Testing the correlations of five spins 3/2

Let Cᵢⱼ = 4⟨Sᵢ·Sⱼ⟩, with ħ = 1. Does any state have these values?
  (a) C₁₂ = −11.7, C₁₃ = 0, C₁₄ = −4.2, C₁₅ = −1.5, C₂₃ = −4, C₂₄ = 2.7, C₂₅ = −0.5, C₃₄ = −1.5, C₃₅ = −5, C₄₅ = −10.5
  (b) C₁₂ = −2, C₁₃ = −9.8, C₁₄ = −3.7, C₁₅ = −2, C₂₃ = −1, C₂₄ = 4.4, C₂₅ = −11.4, C₃₄ = −1.3, C₃₅ = −3.9, C₄₅ = −6.8
  (c) C₁₂ = −4.5, C₁₃ = 0, C₁₄ = −4.5, C₁₅ = 0, C₂₃ = −4.5, C₂₄ = −6, C₂₅ = 0, C₃₄ = −4.5, C₃₅ = −6, C₄₅ = 0

(a) Each lies in a pair's range, [−15, 9]. The total spin S of a group fixes Σ Sᵢ·Sⱼ over its pairs at [S(S+1) − Σ s(s+1)]/2, and two groups with largest spins a ≥ b have a scalar product of at least −b(a + 1). So sums of C have floors, which the tables test on each group of sites.

For three sites, the sum over all pairs is at least 4·(3/4 − 3·(15/4))/2, at S = 1/2. The sum from each site in turn to the rest, such as C₁₂ + C₁₃, is at least 4·(−3/2)·4.
sites | all pairs ≥ −21 | each site with the rest ≥ −24
1 2 3 | −15.7 | −11.7, −15.7, −4
1 2 4 | −13.2 | −15.9, −9, −1.5
1 2 5 | −13.7 | −13.2, −12.2, −2
1 3 4 | −5.7 | −4.2, −1.5, −5.7
1 3 5 | −6.5 | −1.5, −5, −6.5
1 4 5 | −16.2 | −5.7, −14.7, −12
2 3 4 | −2.8 | −1.3, −5.5, 1.2
2 3 5 | −9.5 | −4.5, −9, −5.5
2 4 5 | −8.3 | 2.2, −7.8, −11
3 4 5 | −17 | −6.5, −12, −15.5

For four sites, the sum over all pairs is at least 4·(0 − 4·(15/4))/2, at S = 0. The sum from each site in turn to the rest, such as C₁₂ + C₁₃ + C₁₄, is at least 4·(−3/2)·(11/2). The three ways of splitting them into two pairs give sums such as C₁₃ + C₁₄ + C₂₃ + C₂₄, of at least 4·(−3)·4.
sites | all pairs ≥ −30 | each site with the rest ≥ −33 | two against two ≥ −48
1 2 3 4 | −18.7 | −15.9, −13, −5.5, −3 | −5.5, −21.4, −10.5
1 2 3 5 | −22.7 | −13.2, −16.2, −9, −7 | −6, −22.2, −17.2
1 2 4 5 | −25.7 | −17.4, −9.5, −12, −12.5 | −3.5, −21, −26.9
1 3 4 5 | −22.7 | −5.7, −6.5, −16.2, −17 | −12.2, −13.5, −19.7
2 3 4 5 | −18.8 | −1.8, −10.5, −9.3, −16 | −4.3, −16.5, −16.8

For five sites, the sum over all pairs is at least 4·(3/4 − 5·(15/4))/2, at S = 1/2. The sum from each site in turn to the rest, such as C₁₂ + C₁₃ + C₁₄ + C₁₅, is at least 4·(−3/2)·7.
sites | all pairs ≥ −36 | each site with the rest ≥ −42
1 2 3 4 5 | −36.2 | −17.4, −13.5, −10.5, −13.5, −17.5

So no state has them: C₁₂ + C₁₃ + C₁₄ + C₁₅ + C₂₃ + C₂₄ + C₂₅ + C₃₄ + C₃₅ + C₄₅ = −11.7 − 4.2 − 1.5 − 4 + 2.7 − 0.5 − 1.5 − 5 − 10.5 = −36.2 is 0.56% beyond its floor.

(b) Each lies in a pair's range, [−15, 9].

sites | all pairs ≥ −21 | each site with the rest ≥ −24
1 2 3 | −12.8 | −11.8, −3, −10.8
1 2 4 | −1.3 | −5.7, 2.4, 0.7
1 2 5 | −15.4 | −4, −13.4, −13.4
1 3 4 | −14.8 | −13.5, −11.1, −5
1 3 5 | −15.7 | −11.8, −13.7, −5.9
1 4 5 | −12.5 | −5.7, −10.5, −8.8
2 3 4 | 2.1 | 3.4, −2.3, 3.1
2 3 5 | −16.3 | −12.4, −4.9, −15.3
2 4 5 | −13.8 | −7, −2.4, −18.2
3 4 5 | −12 | −5.2, −8.1, −10.7

sites | all pairs ≥ −30 | each site with the rest ≥ −33 | two against two ≥ −48
1 2 3 4 | −13.4 | −15.5, 1.4, −12.1, −0.6 | −10.1, −8, −8.7
1 2 3 5 | −30.1 | −13.8, −14.4, −14.7, −17.3 | −24.2, −8.9, −27.1
1 2 4 5 | −21.5 | −7.7, −9, −6.1, −20.2 | −12.7, −6.4, −23.9
1 3 4 5 | −27.5 | −15.5, −15, −11.8, −12.7 | −10.9, −19.9, −24.2
2 3 4 5 | −20 | −8, −6.2, −3.7, −22.1 | −12.2, −20.5, −7.3

So no state has them: C₁₂ + C₁₃ + C₁₅ + C₂₃ + C₂₅ + C₃₅ = −2 − 9.8 − 2 − 1 − 11.4 − 3.9 = −30.1 is 0.33% beyond its floor.

(c) Each lies in a pair's range, [−15, 9].

sites | all pairs ≥ −21 | each site with the rest ≥ −24
1 2 3 | −9 | −4.5, −9, −4.5
1 2 4 | −15 | −9, −10.5, −10.5
1 2 5 | −4.5 | −4.5, −4.5, 0
1 3 4 | −9 | −4.5, −4.5, −9
1 3 5 | −6 | 0, −6, −6
1 4 5 | −4.5 | −4.5, −4.5, 0
2 3 4 | −15 | −10.5, −9, −10.5
2 3 5 | −10.5 | −4.5, −10.5, −6
2 4 5 | −6 | −6, −6, 0
3 4 5 | −10.5 | −10.5, −4.5, −6

sites | all pairs ≥ −30 | each site with the rest ≥ −33 | two against two ≥ −48
1 2 3 4 | −24 | −9, −15, −9, −15 | −15, −18, −15
1 2 3 5 | −15 | −4.5, −9, −10.5, −6 | −4.5, −15, −10.5
1 2 4 5 | −15 | −9, −10.5, −10.5, 0 | −10.5, −10.5, −9
1 3 4 5 | −15 | −4.5, −10.5, −9, −6 | −15, −4.5, −10.5
2 3 4 5 | −21 | −10.5, −15, −10.5, −6 | −16.5, −9, −16.5

For five sites, the sum over all pairs is at least 4·(3/4 − 5·(15/4))/2, at S = 1/2. The sum from each site in turn to the rest, such as C₁₂ + C₁₃ + C₁₄ + C₁₅, is at least 4·(−3/2)·7.
sites | all pairs ≥ −36 | each site with the rest ≥ −42
1 2 3 4 5 | −30 | −9, −15, −15, −15, −6

All pass, which alone proves nothing. They belong to the mixture of 40% (2,4)(3,5)↑₁, 30% (1,2)(3,4)↑₅ and 30% (1,4)(2,3)↑₅, where (i,j) is a singlet and an arrow a fully polarized spin.